Onsager's bound for 145 line charges in a round harmonic trap

145 classical line charges (or point vortices) move in a plane: 40 of kind A (charge q = 3, stiffness s = 1), 40 of kind B (charge q = 1, stiffness s = 2), 25 of kind C (charge q = 1, stiffness s = 3) and 40 of kind D (charge q = 2, stiffness s = 8). A pair at distance r has the energy −qq′ ln r, and the trap gives each particle qsρ²/2, where ρ is its distance from the centre. Enclose the lowest energy E₀.

Bounds are rounded outwards (lower ones down, upper ones up). Percentage gaps come from the printed bounds.

Onsager's idea is to smear each charge over a disc of radius a. By Newton's theorem that can only lower the repulsions, and it adds the self-energy q²(1/8 − ½ ln a). The result is a charged fluid, whose energy is convex in its density, so it can't lie below the fluid's equilibrium.

The fluid. A layer that encloses the charge y balances at ρ² = y/s, and adds (y/2)(1 − ln(y/s)) per unit charge, whose integral is y²(3/8 − ¼ ln(y/s)). Stiffer kinds lie inside, with empty gaps between them.
kind | y | ρ | energy
D | 0 to 80 | 0 to 3.162 | −1284.14
C | 80 to 105 | 5.164 to 5.916 | −2811.59
B | 105 to 145 | 7.246 to 8.515 | −7848.61
A | 145 to 265 | 12.042 to 16.279 | −53350.18
The total is −65294.52.

Smearing also raises a particle's trap energy by (1/4)qsa². The two costs are least at a² = q/s, when the disc has the fluid's density, and then total q²(3/8 − ½ ln a). The table uses the unrounded a.
kind | a | cost each | cost in all
A | 1.7321 | 0.90312 | 36.12
B | 0.7071 | 0.54829 | 21.93
C | 0.5774 | 0.64965 | 16.24
D | 0.5 | 2.88629 | 115.45
Subtracting 189.74 gives E₀ ≥ −65484.3.

The best of 300 numerical descents gives −65484.3 ≤ E₀ ≤ −65473.6. Its particles lie at these ρ:
kind | fluid | crystal | 2a | median distance to the nearest particle of any kind
A | 12.04–16.28 | 20 at 13.34, 20 at 15.13 | 3.46 | 2.86
B | 7.25–8.51 | 40 at 7.89 | 1.41 | 1.24
C | 5.16–5.92 | 25 at 5.54 | 1.15 | 1.39
D | 0.00–3.16 | 1 at 0.004, 7 at 1.00, 13 at 1.82–1.91, 19 at 2.72–2.75 | 1.00 | 0.89

Overlapping discs account for 9.7% of the gap (uncertified, from unrounded values): 40 AA pairs within 3.46, the closest at 2.86 (8.4%); 40 BB pairs within 1.41, the closest at 1.24 (0.3%) and 72 DD pairs within 1.00, the closest at 0.86 (1.0%). The rest is the smeared crystal's energy above the fluid's. Relative to Σq² = 585, the gap is 1.8%. Other shapes, each at its best size, do no better:
smearing | lower bound | gap
hollow rings | −65512.6 | 6.7%
Gaussian clouds | −65495.6 | 3.8%
discs of one radius, 0.8 | −65580 | 18%